The three lowest ²S levels of Fe²³⁺, by Lehmann's method

Fe²³⁺ has three electrons around a clamped point nucleus of charge Z = 26. In the continuum, H = Σᵢ(pᵢ²/2 − 26/rᵢ) + Σᵢ<ⱼ 1/rᵢⱼ hartree. The sector ²S has spin 1/2, L = 0 and even parity, with multiplets at E₁ ≤ E₂ ≤ …. Enclose E₁, E₂ and E₃.

Bounds and ranges are rounded outwards (lower ends down, upper ends up), with c and η rounded up. Gaps and the last table's ranges come from the printed numbers.

For a large nuclear charge Z, first-order perturbation theory gives:
order as Z → ∞ | configuration | energy | at Z = 26
1 | 1s²2s | −(9/8)Z² + 1.0228Z | −733.91
2 | 1s²3s | −(19/18)Z² + 0.8182Z | −692.28
3 | 1s²4s | −(33/32)Z² + 0.7379Z | −677.94
4 | 1s²5s | −(51/50)Z² + 0.6989Z | −671.35

Lehmann's method needs a proved count of the ²S levels below some ρ. Bazley's inequality 1/r₁₂ ≥ P(P r₁₂ P)⁻¹P gives solvable Hamiltonians below H, where P projects on pairs from a set of hydrogenic and compact Slater-type orbitals. All omitted orbitals of each l are lowered to the first of them (marked ≥) and feel no repulsion, so the lowest state that uses one is infinitely degenerate, and caps every bound.
orbitals | states | cap (core + omitted orbitals) | E₁ ≥ | E₂ ≥ | E₃ ≥ | E₄ ≥
no repulsion | – | – | −760.5 | −713.556 | −697.125 | −689.52
1s–5s | 40 | ¹S + ≥6s at −672.989 | −739.250 | −696.895 | −682.283 | −675.602
1s–6s + 5 compact | 212 | ¹S + ≥7s at −667.355 | −735.270 | −693.389 | −678.957 | −672.324
1s–6s + 25 compact | 2706 | ¹S + ≥7s at −667.020 | −734.564 | −692.838 | −678.449 | −671.859
1s–9s + 25 compact | 3596 | ¹S + ≥10s at −663.502 | −734.564 | −692.835 | −678.435 | −671.822

From above, 500 Gaussians exp(−Σ aᵢⱼ rᵢ·rⱼ), projected on ²S, give E₁ ≤ −734.315906, E₂ ≤ −692.58653 and E₃ ≤ −678.1889. E₁ and E₂ are at least 41 apart; E₂ and E₃ are at least 14 apart; E₃ and E₄ are at least 6.3 apart. So exactly three levels lie below ρ = −671.822.

If (H − x)(H − ρ)/(H + c) is negative on a j-dimensional trial space, with H + c > 0, at least j levels lie between x and ρ. For normalized Ritz vectors ψᵢ with values Uᵢ, the inverse is needed only on Rᵢ = (H − Uᵢ)ψᵢ, and only from above (Goerisch). Split H into kinetic and potential energy, T + V. In this sector H ≥ −734.564, so a dilation gives 0.77T + V ≥ −734.564/0.77. Hence H + c ≥ 0.23(T + 400) for c = 1046 ≥ 0.23 × 400 + 734.564/0.77. Heat kernels then give a matrix η ≥ ⟨Rᵢ,(T + 400)⁻¹Rⱼ⟩. As (ρ + c)/0.23 ≤ 1630, level i loses about 1630ηᵢᵢ/(ρ − Uᵢ) while that is well below the spacings. Otherwise a higher vector's loss can drag down the levels beneath it. The proved bounds solve the whole 3×3 problem, in ball arithmetic.
20 Gaussians (1.7 s):
  U₁ = −733.623, ‖R₁‖² = 83000, η₁₁ = 0.675, proved E₁ ≥ −803.4
  U₂ = −691.921, ‖R₂‖² = 80100, η₂₂ = 0.683, proved E₂ ≥ −750.5
  U₃ = −677.545, ‖R₃‖² = 79200, η₃₃ = 0.672, proved E₃ ≥ −739.7
60 Gaussians (4.5 s):
  U₁ = −734.295, ‖R₁‖² = 22600, loss ≈ 1630 × 0.0202/62.5 = 0.53, proved E₁ ≥ −734.822
  U₂ = −692.565, ‖R₂‖² = 17500, loss ≈ 1630 × 0.0191/20.7 = 1.5, proved E₂ ≥ −694.07
  U₃ = −678.168, ‖R₃‖² = 20000, loss ≈ 1630 × 0.0185/6.35 = 4.7, proved E₃ ≥ −682.83
200 Gaussians (21 s):
  U₁ = −734.3155, ‖R₁‖² = 2400, loss ≈ 1630 × 4.25×10⁻⁴/62.5 = 0.011, proved E₁ ≥ −734.3266
  U₂ = −692.5862, ‖R₂‖² = 3980, loss ≈ 1630 × 3.88×10⁻⁴/20.8 = 0.030, proved E₂ ≥ −692.6166
  U₃ = −678.188, ‖R₃‖² = 4000, loss ≈ 1630 × 4.09×10⁻⁴/6.37 = 0.10, proved E₃ ≥ −678.294
500 Gaussians (110 s):
  U₁ = −734.315906, ‖R₁‖² = 837, loss ≈ 1630 × 2.58×10⁻⁵/62.5 = 6.7×10⁻⁴, proved E₁ ≥ −734.316579
  U₂ = −692.58653, ‖R₂‖² = 803, loss ≈ 1630 × 4.63×10⁻⁵/20.8 = 0.0036, proved E₂ ≥ −692.59017
  U₃ = −678.1889, ‖R₃‖² = 808, loss ≈ 1630 × 8.48×10⁻⁵/6.37 = 0.022, proved E₃ ≥ −678.2106

Lower bounds with 500 Gaussians, and gaps relative to binding energies of about 74.4, 32.7 and 18.3:
method | E₁ | E₂ | E₃
comparison Hamiltonian | −734.564 (0.33%) | −692.835 (0.76%) | −678.435 (1.3%)
Lehmann without the weight 1/(H + c) | −805.3 (95%) | −747.8 (169%) | −731.1 (289%)
one vector, ρ = the next comparison level | −734.316857 (0.0013%) | −692.59177 (0.016%) | −678.2106 (0.12%)
one vector, ρ = the bound just proved for the level above | −734.316852 (0.0013%) | −692.59169 (0.016%) | −678.2106 (0.12%)
all three vectors together | −734.316579 (0.00090%) | −692.59017 (0.011%) | −678.2106 (0.12%)
For E₁, moving ρ from −692.835 to −671.822 by including the higher vectors narrows the gap by a factor of 1.4.

The ²S continuum starts at the lowest ¹S level of Fe²⁴⁺, which a separate calculation puts in [−659.90740, −659.90732]. The best enclosures follow, with each binding energy also written as 288/ν². The last two columns are the trial states', and uncertified.
i | Eᵢ | Eᵢ − E₁ | binding | ν | ⟨Σrᵢ⟩ | repulsion
1 | [−734.316579, −734.315906] | 0 | [74.40850, 74.40926] | [1.967355, 1.967366] | 0.360 | 25.77
2 | [−692.59017, −692.58653] | [41.7257, 41.7301] | [32.6791, 32.6829] | [2.96849, 2.96867] | 0.668 | 20.66
3 | [−678.2106, −678.1889] | [56.105, 56.128] | [18.281, 18.304] | [3.9666, 3.9692] | 1.10 | 18.69